Eight neutrons in the 0j15/2 shell with pairing and a quadrupole force: bounds on the lowest I = 1 level

Eight neutrons occupy one j = 15/2 orbit, a finite basis of 16 states. In MeV,
H = −5 n₀ − 0.86 n₂ − 0.56 n₄ − 0.17 n₆ + 0.22 n₈ + 0.48 n₁₀ + 0.43 n₁₂ − 0.14 n₁₄,
where n_J counts the pairs of angular momentum J = 0, 2, …, 14. The pair energies are those of a quadrupole–quadrupole attraction, rounded, with a further 4 MeV of attraction for J = 0. Bound E, the lowest of the four levels with total spin I = 1.

Bounds are rounded outwards (lower ones down, upper ones up), and the certificate's collected terms down. Gaps and percentages come from the printed numbers.

⟨H⟩ depends only on the mean n_J ≥ 0, so minimizing it under any conditions that every state obeys bounds E from below. There are 8·7/2 = 28 pairs, so E ≥ 28·(−5) = −140. Written as a sum over pairs, I² fixes X = 6 n₂ + 20 n₄ + 42 n₆ + 72 n₈ + 110 n₁₀ + 156 n₁₂ + 210 n₁₄ at I(I + 1) + 8·6·j(j + 1) = 2 + 3060 = 3062. These sum rules give −69.14, at n₀ ≈ 13.42 and n₁₄ ≈ 14.58.

The square of the rank-k multipole operator (k = 2, …, 15) can't be negative. Recoupled into pairs, it is G_k = 8 + 2 Σ R_k(J) n_J ≥ 0, with R_k(J) = −16{15/2 15/2 J; 15/2 15/2 k} (a 6j symbol). With v particles unpaired (the seniority), the quasi-spin Casimir gives n₀ = (8 − v)(10 − v)/32. The levels divide into 2 with v = 6 and 2 with v = 8, so n₀ ≤ 1/4.

Of these 15 inequalities the minimum violates eight. Each step imposes the violated one that raises the bound most. Only the closest runners-up are named, and bounds come from the unrounded minima.
1. Imposing n₀ ≤ 1/4 gives E ≥ −14.90, at n₀ = 1/4, n₂ ≈ 13.56 and n₁₄ ≈ 14.19. In its place, G₁₅ (which was −19) would give −19.56, G₃ (which was −27) would give −29.35 and G₇ (which was −24) would give −32.45.
2. G₃ = 8 − (881790 n₀ + 642694 n₂ + 194470 n₄ − 236642 n₆ − 400722 n₈ − 164970 n₁₀ + 294294 n₁₂ + 248430 n₁₄)/440895 is −20.3 there. Imposing G₃ ≥ 0 gives E ≥ −9.07, at n₀ = 1/4, n₄ ≈ 8.89, n₆ ≈ 6.41 and n₁₄ ≈ 12.45. In its place, G₁₅ (which was −11) would give −10.60, G₅ (which was −15) would give −12.28 and G₁₀ (which was −4.7) would give −14.15.
3. G₄ = 8 + (529074 n₀ + 297882 n₂ − 57214 n₄ − 233478 n₆ − 82278 n₈ + 179010 n₁₀ + 85722 n₁₂ − 248430 n₁₄)/264537 is −10.8 there. Imposing G₄ ≥ 0 gives E ≥ −7.21, at n₀ = 1/4, n₂ ≈ 6.27, n₆ ≈ 3.05, n₈ ≈ 7.06 and n₁₄ ≈ 11.37. In its place, G₆ (which was −6.5) would give −8.82.
4. G₅ = 8 − (25194 n₀ + 9386 n₂ − 8758 n₄ − 7462 n₆ + 6738 n₈ + 4914 n₁₀ − 9438 n₁₂ + 11154 n₁₄)/12597 is −9.2 there. Imposing G₅ ≥ 0 gives E ≥ −6.20, at n₀ = 1/4, n₂ ≈ 1.37, n₄ ≈ 8.74, n₈ ≈ 3.08, n₁₀ ≈ 4.01 and n₁₄ ≈ 10.55. In its place, G₁₅ (which was −1.6) would give −6.52.
5. G₆ = 8 + (125970 n₀ + 21242 n₂ − 55590 n₄ + 4802 n₆ + 39882 n₈ − 36270 n₁₀ + 16354 n₁₂ − 38870 n₁₄)/62985 is −5.6 there. Imposing G₆ ≥ 0 gives E ≥ −5.90, at n₀ = 1/4, n₂ ≈ 3.825, n₄ ≈ 2.043, n₆ ≈ 6.741, n₁₀ ≈ 4.233, n₁₂ ≈ 0.7621 and n₁₄ ≈ 10.145. In its place, G₁₁ (which was −0.88) would give −6.19.
6. G₁₀ = 8 + (1560090 n₀ − 747270 n₂ + 527850 n₄ − 449190 n₆ + 474810 n₈ − 515014 n₁₀ − 244902 n₁₂ − 12054 n₁₄)/780045 is −0.85 there. Imposing G₁₀ ≥ 0 gives E ≥ −5.88, at n₀ = 1/4, n₂ ≈ 3.72, n₄ ≈ 2.35, n₆ ≈ 6.32, n₈ ≈ 0.339, n₁₀ ≈ 4.06, n₁₂ ≈ 0.830 and n₁₄ ≈ 10.13.
Now all 15 hold. For a certificate, subtract the conditions with rounded multipliers, collect terms, and give all 28 pairs the lowest coefficient:
H ≥ H − 4.076 (1/4 − n₀) − 0.4927 G₃ − 0.3925 G₄ − 0.2265 G₅ − 0.08457 G₆ − 0.01304 G₁₀ − 0.005835 (X − 3062)
≥ 7.1732 − 0.4659 n₀ − 0.4661 n₂ − 0.4662 n₄ − 0.4663 n₆ − 0.4662 n₈ − 0.4662 n₁₀ − 0.4662 n₁₂ − 0.4662 n₁₄
≥ 7.1732 − 28·0.4663 ≥ −5.89. The unrounded certificate, which isn't printed, proves the stronger −5.88.
Leaving out one group at a time, the linear program falls to −14.34 without seniority, to −14.15 without the odd-rank G_k and to −9.07 without the even-rank G_k.

Trial states in this sector bound E from above. One of greatest G₂, with n_J ≈ 0, 1.86, 2.45, 3.52, 4.57, 4.97, 4.71, 5.92, gives E ≤ 1.02. The best I = 1 vector in 519 determinants (0.2 s), with n_J ≈ 0.25, 1.19, 2.26, 4.25, 4.91, 3.67, 6.21, 5.26, gives E ≤ 0.52. The best vector's excess of 6.41 MeV over −5.89 comes from the certificate's terms (multiplier times value in the unrounded state), led by 0.4927·5.78 for G₃ (44%), 0.2265·6.64 for G₅ (23%), 0.3925·3.63 for G₄ (22%) and 0.08457·6.59 for G₆ (9%).

For O of the form a†a†a† (T1) or a†a†a (T2), the three-body terms of O†O + OO† ≥ 0 cancel, which leaves 40 matrix conditions on the n_J, of size ≤ 8. Step 6 violates 28, above all T2 at rank 9/2. That one implies 26 n₀ + 16 n₂ + 13 n₄ + 23 n₆ + 17 n₈ + 7 n₁₀ + 100 n₁₂ − 78 n₁₄ ≥ 0, where step 6 has −431, and this cut alone gives −4.95. With all 40, a minimum (uncertified) has n_J ≈ 0.25, 2.75, 3.14, 3.97, 2.68, 3.60, 3.91, 7.70.
conditions | E ≥ | gap | time
sum rules | −69.14 | 1271% | <1 ms
linear program | −5.88 | 117% | 3 ms
+ T1 | −3.44 | 72% | 40 ms
+ T2 | −3.13 | 67% | 80 ms
Gaps to the upper bound are shares of the 5.48 MeV spread of the pair energies. So −3.13 ≤ E ≤ 0.52 MeV, with the lower bound from the T2 row, whose own certificate isn't printed.

Nearby spins have these numbers of levels, two lower bounds and upper bound.
I | levels | linear program | + T1, T2 | E ≤
0 | 7 | −14.36 | −11.04 | −10.96
1 | 4 | −5.88 | −3.13 | 0.52
2 | 16 | −10.88 | −8.20 | −7.39
3 | 13 | −7.84 | −5.16 | −2.66
4 | 25 | −10.80 | −8.16 | −5.73
5 | 21 | −7.74 | −5.12 | −3.38
6 | 31 | −10.67 | −8.10 | −5.70
7 | 26 | −7.58 | −5.05 | −3.32
The ground state lies at or below −10.96. Run on all 32 possible spins, listed or not, the linear program proves that it has I = 0, the least bound among the rest being −10.88 at I = 2.